Exactly solvable pieces for the SU(3) Heisenberg model on a partly bond-decorated kisrhombille lattice, J = (1, 2/3, 1/2, 1)

SU(3) spins, each with three colours, sit on the infinite kisrhombille lattice with an extra site on each bond of one kind. Its 2D cell has twelve sites (A, B1, B2, C1 to C3, D1 to D6), and D6(1,0) is D6 shifted by (1,0) cells. Each cell's 24 bonds form four symmetry classes:
class 1, J₁ = 1: B1–D1, B1–D2, B1–D4, B2–D3, B2–D5, B2–D6(1,0) (making three-arm stars)
class 2, J₂ = 2/3: A–D1(0,−1), A–D2(1,−1), A–D3(0,−1), A–D4, A–D5, A–D6 (making six-arm stars)
class 3, J₃ = 1/2: B1–C1, B1–C2, B1–C3(−1,1), B2–C1(1,0), B2–C2, B2–C3 (original bonds, making a connected net)
class 4, J₄ = 1: A–C1, A–C1(1,−1), A–C2, A–C2(0,−1), A–C3, A–C3(−1,0) (original bonds, making a connected net)
H = Σ J Pᵢⱼ counts each bond once, and Pᵢⱼ swaps two sites' colours. Bound the ground-state energy per site, e.

Decimal bounds are rounded outwards (lower ones down, upper ones up). Gaps and percentages come from the printed numbers.

Let pₖ be the mean of ⟨P⟩ over class k. The classes have 1/2, 1/2, 1/2 and 1/2 bonds per site, so e = (1/2)p₁ + (1/3)p₂ + (1/4)p₃ + (1/2)p₄. An operator inequality on a small piece, averaged over its symmetry copies, constrains p₁, p₂, p₃ and p₄ in any state. Minimizing e under such constraints gives a lower bound. A piece's sites are numbered as listed. The sum C of all swaps within a set equals Σ (column − row) over the boxes of its Young diagram, which has at most three rows, and subsets' diagrams combine by the Littlewood–Richardson rule. Diagrams are given by row lengths, in the order of the C terms.

Single bonds allow −1 ≤ p₁, p₂, p₃, p₄ ≤ 1, so e ≥ −19/12, with the optimum p = (−1, −1, −1, −1).

Stars.
(a) On the four-arm star {B1, C1, D1, D2, D4}, P₁₂+P₁₃+P₁₄+P₁₅ = C(1…5) − C(2…5) has minimum −2, at [2,2,1] [2,2] (C = −2, 0) and [3,1,1] [3,1] (C = 0, 2), and next −1, at [4,1] [4] (C = 5, 6). Its bonds 1–3, 1–4, 1–5 (class 1) and 1–2 (class 3) give 3p₁ + p₃ ≥ −2, which the last optimum's −4 violates.
(b) On the six-arm star {A, C1, C2, C3, C2(0,−1), C3(−1,0), C1(1,−1)}, P₁₂+P₁₃+P₁₄+P₁₅+P₁₆+P₁₇ = C(1…7) − C(2…7) has minimum −2, at [3,3,1] [3,3] (C = 1, 3), [4,2,1] [4,2] (C = 3, 5) and [5,1,1] [5,1] (C = 7, 9), and next −1. Its six bonds of class 4 give 6p₄ ≥ −2, which the last optimum's −6 violates.
(c) The six-arm star {B1, C1, C2, D1, D2, D4, C3(−1,1)} has the levels of (b). Its bonds 1–4, 1–5, 1–6 (class 1) and 1–2, 1–3, 1–7 (class 3) give 3p₁ + 3p₃ ≥ −2, which the last optimum's −6 violates.
(d) On the twelve-arm star {A, C1, C2, C3, D4, D5, D6, C2(0,−1), C3(−1,0), D1(0,−1), D3(0,−1), C1(1,−1), D2(1,−1)}, P₁₂+P₁₃+P₁₄+P₁₅+P₁₆+P₁₇+P₁₈+P₁₉+P₁,₁₀+P₁,₁₁+P₁,₁₂+P₁,₁₃ = C(1…13) − C(2…13) has minimum −2, at [6,6,1] [6,6] (C = 22, 24), [7,5,1] [7,5] (C = 24, 26), [8,4,1] [8,4] (C = 28, 30) and others, and next −1. Its six class-2 and six class-4 bonds give 6p₂ + 6p₄ ≥ −2, which the last optimum's −12 violates.
By (a), (b), (c) and (d), e = (1/8)(3p₁ + p₃) + (1/36)(6p₄) + (1/24)(3p₁ + 3p₃) + (1/18)(6p₂ + 6p₄) ≥ −1/4 − 1/18 − 1/12 − 1/9 = −1/2, now at p = (−2/3, 0, 0, −1/3).

Complete multipartite pieces.
(e) On the square {A, B1, C1, D4} (opposite corners first), P₁₃+P₁₄+P₂₃+P₂₄ = C(1…4) − C(3,4) − C(1,2) has minimum −2, at [2,1,1] [2] [1,1] (C = −2, 1, −1) and [2,2] [2] [2] (C = 0, 1, 1), up to swapping like groups of sites, and next 0, for example at [2,1,1] [1,1] [1,1] (C = −2, −1, −1). Its bonds 2–4 (class 1), 1–4 (class 2), 2–3 (class 3) and 1–3 (class 4) give p₁ + p₂ + p₃ + p₄ ≥ −2, which the last optimum's −1 satisfies.
They gain nothing, as p = (−2/3, 0, 0, −1/3) still satisfies all 3 inequalities kept for these pieces. The others are 2p₃ + 2p₄ ≥ −2, from equal weights on the square {A, B1, C1, C2} (opposite corners first); and p₁ + p₂ + 2p₃ + 2p₄ ≥ −3, from equal weights on the complete bipartite graph of 2 + 3 sites {A, B1, C1, C2, D4}.

Trial states give upper bounds.
A group of n sites, antisymmetrized in n colours, has P = −1 inside. Between groups of n and m sites with s colours in common, ⟨P⟩ = s/(nm).
Colour {A, C1, C3} with 1,2,3, {B1, D2, D4} with 1,2,3, {B2, D5, D6(1,0)} with 1,2,3, {C2} with 1, {D1} with 1 and {D3} with 1, and repeat in every cell. Then p₁ = (4 × (−1) + 2 × 1/3)/6 = −5/9, p₂ = 1/3, p₃ = 1/3 and p₄ = (2 × (−1) + 4 × 1/3)/6 = −1/9, so e ≤ −5/36 < −0.1388.
Random colours have e = 19/36, and the trial state gains 2/3 on that.

Each row keeps the pieces above it, except in the last column. Gaps run from the exact fractions above to the −5/36 of the trial state, relative to that gain.
pieces added | inequalities kept for these pieces (the strongest for each left side) | e ≥ | gap | e ≥ from these and single bonds
single bonds | 8 | −1.5834 | 217% | −1.5834
stars | 18 | −0.5000 | 54% | −0.5000
complete multipartite pieces | 3 | −0.5000 | 54% | −1.0834
The last column also rests on:
  for complete multipartite pieces, e = (1/4)p₁ + (1/12)p₂ + (1/4)p₄ + (1/4)(p₁ + p₂ + p₃ + p₄) ≥ −1/4 − 1/12 − 1/4 − 1/2 = −13/12
Of the inequalities kept in all rows together, 14 aren't printed above, as no bound in the table needs them.

So −0.5000 ≤ e ≤ −0.1388. The trial state leaves slack 2/3 in (a), 4/3 in (b), 4/3 in (c) and 10/3 in (d). Multiplied by 1/8, 1/36, 1/24 and 1/18, that is 23%, 10%, 15% and 51% of the gap of 13/36 (99% in all, owing to rounding). With e ≤ −5/36, single bonds and the lettered inequalities force p₁ ≤ 0.556; p₄ ≥ −0.334.

Varying J₃ alone also uses:
  3p₁ ≥ −2, from equal weights on the three-arm star {B1, D1, D2, D4}
  p₁ + 3p₃ ≥ −2, from equal weights on the four-arm star {B1, C1, C2, D1, C3(−1,1)}
The bound is then a broken line:
J₃ | optimal p | e ≥
0 to 1 | (−2/3, 0, 0, −1/3) | −1/2
1 to 2 | (0, 0, −2/3, −1/3) | −1/6 − (1/3)J₃